Two qubits, and one mode with transverse coupling

With Pauli matrices X, Y, Z and an untruncated oscillator a, in units of a's quantum,
H = 0.25(Z₁ + Z₂) + a†a + (0.6X₁ + 0.3X₂)(a + a†).
Bound the ground energy E from below, by sums of squares and by constraints on the ground state's moments.

Bounds are rounded outwards (lower ones down, upper ones up). Gaps and percentages come from the printed numbers, unless stated otherwise.

H is real and commutes with Z₁Z₂(−1)^(a†a). A Ritz state with up to 10 quanta gives E ≤ −0.96017819, which is S ≈ 0.460 below the uncoupled level at −0.500. Dropping the square A†A with A = 0.6X₁ + 0.3X₂ + a leaves −0.45 + 0.25(Z₁ + Z₂) − 0.36X₁X₂, so E ≥ −1.0662, a gap of 0.23 S.

Any other squares A†A may be dropped too, if what remains acts on the qubits alone. Letting A combine a, a† and qubit operators of the same symmetry gives −0.9794, closing 82% of that gap. Further terms in A, the best pair first, with the runners-up in brackets:
X₁X₂a and X₁X₂a†: −0.96103, 99% closed (in their place, the pair with Z₁a would reach about −0.96812 and that with Z₁Z₂a −0.96876).
Y₁Y₂a and Y₁Y₂a†: −0.96028, 99.9% closed (in their place, the pair with Z₁Z₂a would reach about −0.96028 and that with Z₁a −0.96091).

Allowing every A that is linear in the oscillator is the same as minimizing ⟨H⟩ over moments of degree 2 with all ⟨A†A⟩ ≥ 0, and gives −0.9601806. An eigenstate also has ⟨[H, O]⟩ = 0, which that optimum violates. For example, with shares from unrounded bounds:
[H, Z₁X₂a] = −0.3Z₁ − 0.6iY₁X₂ − Z₁X₂a + 0.5iZ₁Y₂a − 1.2i(Y₁X₂a² + Y₁X₂a†a) has the mean 4.9e-4. Imposed alone, it closes 3.4% of what is left.
[H, iY₁a] = −0.6Z₁ − 0.3iY₁X₂ + 0.5X₁a − iY₁a − 1.2(Z₁a² + Z₁a†a) has the mean −4.9e-4. Imposed alone, it closes under 1% of what is left.
[H, X₁X₂a²] = −0.6X₁a − 1.2X₂a − 2X₁X₂a² + 0.5i(X₁Y₂a² + Y₁X₂a²) has the mean −2.4e-4. Imposed alone, it closes under 1% of what is left.
A ground state has ⟨O†[H, O]⟩ ≥ 0 as well, since O cannot lower its energy. One case limits the fourth moment:
O = a²: ⟨1.2X₁a†²a + 0.6X₂a†²a + 2a†²a²⟩ ≤ 0.

In the table O runs over the products whose commutator fits the degree, and ⟨Oᵢ†[H, Oⱼ]⟩ is a positive matrix.
constraints | moments | lower bound | gap/S | time
degree 2: squares | 27 | −0.9601806 | 5.2e-6 | 10 ms
and [H, O] | 27 | −0.96017910 | 2.0e-6 | 10 ms
and O†[H, O] | 27 | −0.96017904 | 1.8e-6 | 30 ms
degree 4: squares alone | 65 | −0.9601805 | 5.0e-6 | 20 ms
and O†[H, O] for O = a² | 65 | −0.96017848 | 6.3e-7 | 20 ms
and [H, O] | 65 | −0.96017833 | 3.0e-7 | 30 ms
and O†[H, O] | 65 | −0.96017831* | 2.6e-7 | 0.1 s
*Proved, but the solver was too inaccurate to tell whether these constraints give more.
Squares of degree 4 alone gain nothing beyond numerical accuracy, as their quartic terms cannot cancel. The solver's residuals are bounded with the ground state's ‖aᵏψ‖ ≤ 0.9ᵏ, which follows from taking those powers for O. Maximizing ⟨H⟩ under the last row's constraints gives E ≤ −0.9601780 with no trial state.

With ⟨H⟩ held below the Ritz bound, the sixth row encloses these moments of the equal mixture of ground states:
moment | first row's optimum (uncertified) | proved
⟨Z₁⟩ | −0.473 | [−0.4731, −0.4730]
⟨Z₂⟩ | −0.626 | [−0.6261, −0.6260]
⟨X₁a⟩ | −0.719 | [−0.7192, −0.7190]
⟨X₂a⟩ | −0.650 | [−0.6500, −0.6499]
⟨a²⟩ | 0.626 | [0.6264, 0.6265]
⟨a†a⟩ | 0.568 | [0.5674, 0.5675]